Anticommutation bounds for the Kitaev–Heisenberg model on a ring of 4 with a dangling site on each vertex

With Pauli matrices X, Y, Z on 8 sites, H is the sum of
−3XᵢXⱼ + YᵢYⱼ + ZᵢZⱼ on i–j = 1–4, 2–6, 3–7
XᵢXⱼ − 3YᵢYⱼ + ZᵢZⱼ on i–j = 1–5, 2–3, 4–8
XᵢXⱼ + YᵢYⱼ − 3ZᵢZⱼ on i–j = 1–2, 3–4
Bound its lowest eigenvalue E₀.

Bounds, including those on the stars' eigenvalues, are rounded outwards (lower ones down, upper ones up). Percentages come from the printed bounds.

The 24 terms alone give E₀ ≥ −8×3 − 16×1 = −40. If strings P anticommute in pairs, (Σ cP)² = Σ c². Split H into such groups, and add up their minima:
  −3X₁X₄ − 3Y₁Y₅ − 3Z₁Z₂ ≥ −√27
  Y₁Y₄ + Z₁Z₅ + X₁X₂ ≥ −√3
  Z₁Z₄ − 3Y₄Y₈ + X₃X₄ ≥ −√11
  −3X₂X₆ + Z₂Z₃ + Y₁Y₂ ≥ −√11
  −3X₃X₇ − 3Y₂Y₃ − 3Z₃Z₄ ≥ −√27
  Z₃Z₇ + X₂X₃ + Y₃Y₄ ≥ −√3
  the 6 terms left, one by one, ≥ −6
So E₀ ≥ −2×√27 − 2×√3 − 2×√11 − 6×1 ≥ −26.490.

Halving some terms between two groups does better:
  −1.5X₁X₄ − 3Y₁Y₅ − 1.5Z₁Z₂ ≥ −√13.5
  −1.5X₁X₄ − 3Y₄Y₈ − 1.5Z₃Z₄ ≥ −√13.5
  0.5Y₁Y₄ + Z₁Z₅ + 0.5X₁X₂ ≥ −√1.5
  0.5Y₁Y₄ + Z₄Z₈ + 0.5X₃X₄ ≥ −√1.5
  0.5Z₁Z₄ + X₁X₅ + 0.5Y₁Y₂ ≥ −√1.5
  0.5Z₁Z₄ + X₄X₈ + 0.5Y₃Y₄ ≥ −√1.5
  −3X₂X₆ − 1.5Y₂Y₃ − 1.5Z₁Z₂ ≥ −√13.5
  Y₂Y₆ + 0.5Z₂Z₃ + 0.5X₁X₂ ≥ −√1.5
  Z₂Z₆ + 0.5X₂X₃ + 0.5Y₁Y₂ ≥ −√1.5
  −3X₃X₇ − 1.5Y₂Y₃ − 1.5Z₃Z₄ ≥ −√13.5
  Y₃Y₇ + 0.5Z₂Z₃ + 0.5X₃X₄ ≥ −√1.5
  Z₃Z₇ + 0.5X₂X₃ + 0.5Y₃Y₄ ≥ −√1.5
So E₀ ≥ −4×√13.5 − 8×√1.5 ≥ −24.495.

Or split H into stars, each with half of each of one site's bonds. Their lowest eigenvalues are at least −3.062 for {1,2,3,4} and −1.501 for {5,6,7,8}, so E₀ ≥ −18.252.

From above, take a stabilizer state with X₂X₆ = X₃X₇ = Y₁Y₅ = Y₄Y₈ = +1 and Y₁Y₄ = X₂X₃ = −1. The other 18 terms average 0, as each anticommutes with one of these (X₁X₄ with Y₁Y₅, Z₁Z₄ with Y₁Y₅, Y₂Y₆ with X₂X₃, Z₂Z₆ with X₂X₃, Y₃Y₇ with X₂X₃, Z₃Z₇ with X₂X₃, X₁X₅ with Y₁Y₄, Z₁Z₅ with Y₁Y₄, …). So E₀ ≤ −4×3 − 2×1 = −14.

Diagonalization certifies −15.94153 ≤ E₀ ≤ −15.94152. Relative to that upper bound, the groups are 54% off, the stars 14% and the stabilizer state 12%. A moment bound minimizes ⟨H⟩ requiring only ⟨O†O⟩ ≥ 0, for O in the span of 1 and:
  the 24 single Paulis (48 moments after symmetry): E₀ ≥ −37.238, 134% off
  the 24 terms, knowing only which anticommute (Lovász): E₀ ≥ −24.495, 54% off
  the terms, with their true products (108 moments): E₀ ≥ −16.947, 6.3% off
  + all strings on a site or bond (219 moments, 0.1 s): E₀ ≥ −16.197, 1.6% off
  + products of touching terms (729 moments, 1 s): E₀ ≥ −15.9488, 0.046% off
  + products of any two terms (1500 moments, 12 s): E₀ ≥ −15.94153, <0.001% off

Uncertified means of each type of term:
term | Lovász | last relaxation | a ground state
XX on 1–4, 2–6, 3–7 | 0.680 | 0.674 | 0.674
YY on 1–4, 2–6, 3–7 | −0.680 | −0.271 | −0.271
ZZ on 1–4, 2–6, 3–7 | −0.680 | 0.035 | 0.035
XX on 1–5, 2–3, 4–8 | −0.680 | −0.271 | −0.271
YY on 1–5, 2–3, 4–8 | 0.680 | 0.674 | 0.674
ZZ on 1–5, 2–3, 4–8 | −0.680 | 0.035 | 0.035
XX on 1–2, 3–4 | −0.408 | −0.047 | −0.047
YY on 1–2, 3–4 | −0.408 | −0.047 | −0.047
ZZ on 1–2, 3–4 | 0.408 | 0.366 | 0.366